Cutting a seven-site piece of the triangular lattice into fragments: lower bounds in the Hubbard model

The sites, with one orbital each, lie on a triangular grid:

 1   2
   3   4   5
         6   7

The 10 nearest-neighbour bonds are 1–2–…–7, 1–3, 2–4, 4–6 and 5–7. The Hamiltonian is H = −t Σ hᵢⱼ + U Σ nᵢ↑nᵢ↓, where hᵢⱼ = Σσ (c†ᵢσ cⱼσ + h.c.) hops along a bond. Here t = 1 and U = 6, so energies are in units of t.

We bound E₀, the lowest energy of this finite lattice model with nine electrons, using interacting pieces of at most six sites.

Bounds are rounded outwards (lower ones down, upper ones up, after a tiny safety margin that can shift even round values). Gaps and percentages come from the printed numbers.

From above, the best determinant found, with Sᶻ = 5/2, gives 7.001 and a Lanczos vector of spin 3/2 over 735 determinants gives E₀ ≤ 6.573, with a hopping energy of −6.06. For a lower bound, put xᵢ = nᵢ − 1 and qᵢ = xᵢ²/2. Since Σxᵢ = 2, the on-site terms equal 6Σqᵢ + 6, and any multiple μ(Σxᵢ − 2) can be subtracted. If H is cut into pieces, E₀ is at least the sum of their lowest eigenvalues, each taken over all electron numbers N and spins S (Anderson's bound).

Start with the connected triples. Each term is shared equally among those of the 12 pieces that contain it. Here μ = 3, which leaves a constant of 12. Like pieces share a row.

piece | how many | N, S | energy ≥
−0.5(h₁₂ + h₁₃ + h₂₃) + 2q₁ + 1.2(q₂ + q₃) − x₁ − 0.6(x₂ + x₃) | 2 | 4, 1 | −1.001
−0.5h₁₂ − 0.25h₂₄ + 2q₁ + 1.2q₂ + 0.6q₄ − x₁ − 0.6x₂ − 0.3x₄ | 4 | 4, 0 | −0.781
−0.5h₂₃ − 0.25(h₂₄ + h₃₄) + 1.2(q₂ + q₃) + 0.6q₄ − 0.6(x₂ + x₃) − 0.3x₄ | 2 | 4, 1 | −0.684
−0.25(h₂₄ + h₄₅) + 1.2(q₂ + q₅) + 0.6q₄ − 0.6(x₂ + x₅) − 0.3x₄ | 4 | 4, 0 | −0.530

So E₀ ≥ 12 − 2×1.001 − 4×0.781 − 2×0.684 − 4×0.530 = 3.386. The pieces' ground states disagree: ⟨h₂₄⟩ is 0.58 in {2, 3, 4} but 1.26 in {2, 4, 6} (the symmetry-averaged trial state has 0.57), and ⟨q₄⟩ is 0.106 in {2, 3, 4} but 0.224 in {4, 6, 7} (the trial state has 0.163). Moving a little of a term to the piece where it contributes the higher energy raises the sum.

The next table tunes the shares, then adds a free-electron piece that spans the whole graph (its minimum is −Σ|one-electron levels|), and then lets overlapping pieces trade terms Sᵢ·Sⱼ, xᵢxⱼ and longer hops that cancel in the sum. Each entry has its own tuned μ. A piece that lies inside a larger one is dropped.

pieces | how many | sites in each | equal | tuned | free piece | trades | gap/hopping energy | seconds
bonds | 10 | 2 | 0.487 | 0.879 | 5.119 | 5.119 | 24% | 0.3
stars (a site and its neighbours) | 3 | 4–5 | 5.848 | 6.184 | 6.184 | 6.239 | 5.5% | 0.8
connected triples | 12 | 3 | 3.450 | 5.481 | 5.513 | 5.798 | 13% | 0.7
triangles | 4 | 3 | 5.403 | 5.481 | 5.513 | 5.513 | 17% | 0.2
connected sets of four | 14 | 4 | 3.941 | 6.184 | 6.184 | 6.254 | 5.3% | 0.8
fused triangles (joined in pairs where they share a bond) | 2 | 4 | 6.184 | 6.184 | 6.184 | 6.203 | 6.1% | 0.2
bonds with all their neighbours | 2 | 6 | 6.241 | 6.460 | 6.460 | 6.497 | 1.3% | 2.5

For the bonds with all their neighbours, the three steps remove 66%, 0% and 11% of the equal shares' gap.

Here is a whole certificate on the bonds with all their neighbours, with the shares from the column “trades” rounded. Here μ = 2.62, which leaves a constant of 11.24. One piece is left with no terms. Copies are images under the symmetries of H. A piece's slack is its mean in the symmetry-averaged trial state less its bound.

piece | copies | N, S | energy ≥ | slack
−(h₁₂ + h₁₃) − 0.82h₂₃ − 0.74(h₂₄ + h₃₄) − 0.26(h₄₅ + h₄₆) − 0.18h₅₆ + 6q₁ + 5.13(q₂ + q₃) + 3q₄ + 0.87(q₅ + q₆) − 2.62x₁ − 2.11(x₂ + x₃) − 1.31x₄ − 0.51(x₅ + x₆) − 0.35x₂x₃ − 0.41(x₂x₄ + x₃x₄) + 0.41(x₄x₅ + x₄x₆) + 0.35x₅x₆ + 0.2S₂·S₃ − 0.18(S₂·S₄ + S₃·S₄) + 0.18(S₄·S₅ + S₄·S₆) − 0.2S₅·S₆ | 2 | 7, 3/2 | −2.374 | 0.040

So E₀ ≥ 11.24 − 2×2.374 = 6.492. The best entry in the table of all the cuts gives 6.497 ≤ E₀ ≤ 6.573.